Bounds from closed walks for the mass-imbalanced Hubbard model on a chain with four-rings and five sites per cell at n = 1

Spin-½ electrons move on an infinite one-dimensional lattice with sites A, B, C, D and E in each cell. Each cell's bonds, with the far end's cell offset in brackets, are of three types:
  α: A–C, B–C
  β: A–E, B–E
  γ: C–D, C–D(1)
Coordination numbers are 2 for A, B, D and E, and 4 for C.

  H = Σ_bonds [−t↑ T↑_ij − t↓ T↓_ij] + Σ_sites U d_i,

with T↑_ij = c†_i↑ c_j↑ + h.c., T↓_ij = c†_i↓ c_j↓ + h.c., n_i = n_i↑ + n_i↓ and d_i = n_i↑ n_i↓. Here t↑ = 1, t↓ = 0.2 and U = 8. There is n = 1 electron per site, with any magnetization, and e is the ground-state energy per site. What do closed walks prove about e and ⟨d⟩?

Bounds are rounded outwards (lower ones down, upper ones up). Gaps come from the printed bounds, as does the percentage after “at least”, which is rounded down.

The Langer–Mattis bound. The lattice is bipartite, with A, B and D on one side and C and E on the other, so averaging over particle–hole conjugation makes every ⟨n_iσ⟩ = ½. Then b_iσ = (2n_i,−σ − 1)c_iσ has {b, b†} = 1 and ⟨{c, b†}⟩ = 0, so c and b obey Pauli's principle as two orbitals would. Since d = (c†b + b†c)/4 + n_σ/2, H is quadratic in them apart from U/4 per site, and a level ε of the spin-up hopping matrix gives the block [[ε, 5/3], [5/3, 0]] for spin up and 0.2 times that for spin down, with U shared in the ratio of the hoppings. Filling the negative levels gives
  e ≥ 2 − avg √(0.36ε² + 4),
where avg is the mean over that matrix's spectrum. Freezing the down spins on either sublattice, with equal probability, puts the up spins in a staggered potential ±4, so
  e ≤ 2 − avg √(0.25ε² + 4).

At wave number k the levels solve ε⁵ − (6 + 2 cos k)ε³ + (4 + 4 cos k)ε = 0. Let w count the walks of j steps to each site. Then Σw², averaged over the start, is M_2j = avg ε^2j.
  From A (and likewise B), by j:
    1: 1 on C, E. Σw² = 2.
    2: 2 on A, B; 1 on D, D(1). Σw² = 10.
    3: 6 on C; 4 on E; 1 on C(−1), C(1). Σw² = 54.
    4: 10 on A, B; 7 on D, D(1); 1 on A(−1), B(−1), D(−1), A(1), B(1), D(2). Σw² = 304.
    5: 34 on C; 20 on E; 10 on C(−1), C(1); 2 on E(−1), E(1); 1 on C(−2), C(2). Σw² = 1766.
    6: 54 on A, B; 44 on D, D(1); 12 on A(−1), B(−1), A(1), B(1); 11 on D(−1), D(2); 1 on A(−2), B(−2), D(−2), A(2), B(2), D(3). Σw² = 10528.
  From C, by j:
    1: 1 on A, B, D, D(1). Σw² = 4.
    2: 4 on C; 2 on E; 1 on C(−1), C(1). Σw² = 22.
    3: 6 on A, B; 5 on D, D(1); 1 on A(−1), B(−1), D(−1), A(1), B(1), D(2). Σw² = 128.
    4: 22 on C; 12 on E; 8 on C(−1), C(1); 2 on E(−1), E(1); 1 on C(−2), C(2). Σw² = 766.
    5: 34 on A, B; 30 on D, D(1); 10 on A(−1), B(−1), A(1), B(1); 9 on D(−1), D(2); 1 on A(−2), B(−2), D(−2), A(2), B(2), D(3). Σw² = 4680.
  From D, by j:
    1: 1 on C(−1), C. Σw² = 2.
    2: 2 on D; 1 on A(−1), B(−1), D(−1), A, B, D(1). Σw² = 10.
    3: 5 on C(−1), C; 2 on E(−1), E; 1 on C(−2), C(1). Σw² = 60.
    4: 10 on D; 7 on A(−1), B(−1), A, B; 6 on D(−1), D(1); 1 on A(−2), B(−2), D(−2), A(1), B(1), D(2). Σw² = 374.
    5: 30 on C(−1), C; 14 on E(−1), E; 9 on C(−2), C(1); 2 on E(−2), E(1); 1 on C(−3), C(2). Σw² = 2364.
  From E, by j:
    1: 1 on A, B. Σw² = 2.
    2: 2 on C, E. Σw² = 8.
    3: 4 on A, B; 2 on D, D(1). Σw² = 40.
    4: 12 on C; 8 on E; 2 on C(−1), C(1). Σw² = 216.
    5: 20 on A, B; 14 on D, D(1); 2 on A(−1), B(−1), D(−1), A(1), B(1), D(2). Σw² = 1216.
    6: 68 on C; 40 on E; 20 on C(−1), C(1); 4 on E(−1), E(1); 2 on C(−2), C(2). Σw² = 7064.
Carried on to j = 6, this gives M_2 = (2 × 2 + 4 + 2 + 2)/5 = 2.4, M_4 = (2 × 10 + 22 + 10 + 8)/5 = 12, M_6 = (2 × 54 + 128 + 60 + 40)/5 = 67.2, M_8 = (2 × 304 + 766 + 374 + 216)/5 = 392.8, M_10 = 2358.4 and M_12 = 14452.8.

In x = ε², the square root has negative even derivatives and positive odd ones. So Gauss's quadrature overestimates its mean, and Radau's, with an extra node at x = 0, underestimates it.
  One Gauss node, at M_2: e ≥ 2 − √(0.36 × 2.4 + 4) ≥ −0.2055.
  One Radau node, at M_4/M_2 = 5 with weight M_2²/M_4 = 0.48: 2 − (0.52) × 2 − (0.48)√(0.25 × 5 + 4) gives e ≤ −0.1398.
More nodes are zeros of the orthogonal polynomials P_(j+1) = εP_j − a_j P_(j−1), with a_j = 2.4, 2.6, 15/13, 203/117, 4199/1827, 6789/3857. Each sum is of weight × square root, and its bound is certified from unrounded values.
  Gauss, to M_6: 13x² − 80x + 36 = 0 at 0.48883 and 5.66502; 0.63078 × 2.04352 + 0.36922 × 2.45752 ≈ 2.19638, so e ≥ −0.1964.
  Radau, to M_8: 9x² − 71x + 103 = 0 at 1.91610 and 5.97279; 0.39417 × 2.00000 + 0.30036 × 2.11637 + 0.30547 × 2.34376 ≈ 2.13996, so e ≤ −0.1399.
  Gauss, to M_10: 609x³ − 6204x² + 15583x − 3876 = 0 at 0.27884, 3.64312 and 6.26523; 0.54841 × 2.02494 + 0.22205 × 2.30467 + 0.22954 × 2.50110 ≈ 2.19635, so e ≥ −0.1964.
  Radau, to M_12: 57x³ − 681x² + 2250x − 1511 = 0 at 0.89661, 4.54335 and 6.50740; 0.29954 × 2.00000 + 0.30241 × 2.05527 + 0.23493 × 2.26624 + 0.16312 × 2.37210 ≈ 2.13996, so e ≤ −0.1399.
Walks of 16, 24 or 32 steps give −0.1964 ≤ e ≤ −0.1399, in <0.1 s. By Radau's rule the lower formula is at most −0.1963.

Anderson's bound instead spreads one cell of H − μN over equivalent terms of an operator h on the sites A0 B0 C0 D0 E0 D1, numbered from 1, and takes its lowest level over all particle numbers. Sites are named by position, so B1 is site B of cell 1. The best weights, at μ = 4, round to
  h = −0.4(T↓_13 + T↓_23)/2 − 0.4(T↓_15 + T↓_25)/2 − 0.4(T↓_34 + T↓_36)/2 − 2(T↑_13 + T↑_23)/2 − 2(T↑_15 + T↑_25)/2 − 2(T↑_34 + T↑_36)/2 + 16(d_1 + d_2)/2 + 8 d_3 + 8(d_4 + d_6)/2 + 8 d_5 − 8(n_1 + n_2)/2 − 4 n_3 − 4(n_4 + n_6)/2 − 4 n_5.
With 0, 1, 2, … electrons the lowest levels are about 0.00, −6.14, −10.54, −14.54, −17.21, −19.21, −20.854, −19.21, −17.21, −14.54, −10.54, −6.14, 0.00. The proved minimum gives e ≥ [−20.8539 + 4 × 5]/5 ≥ −0.1708.
Below, U varies, and the best bounds' gap is relative to |upper bound|.
U | Langer–Mattis | cluster | upper bound | gap
2 | −0.4641 | −0.4473 | −0.3581 | 25%
4 | −0.3270 | −0.2972 | −0.2418 | 23%
8 | −0.1964 | −0.1708 | −0.1399 | 22%
16 | −0.1052 | −0.0897 | −0.0735 | 22%
32 | −0.0537 | −0.0455 | −0.0373 | 22%
The cluster is better in every row. At large U the two formulas tend to −1.728/|U| and −1.2/|U|.

At U = 8, a matrix-product state of bond dimension 100 improves the upper bound to −0.1536, so at least 24% of the gap between the two 32-step bounds lies on the upper side. Thus −0.1708 ≤ e ≤ −0.1536. The lower bound comes from the cluster, as worked above. Since e is concave in U with slope ⟨d⟩, the chord to U = 16 gives ⟨d⟩ ≥ (−0.0897 + 0.1536)/8 ≥ 0.007, and that to U = 4 gives ⟨d⟩ ≤ (−0.1536 + 0.2972)/4 ≤ 0.036. Uncertified, the lower formula's slope is 0.021, and the best trial state has 0.017.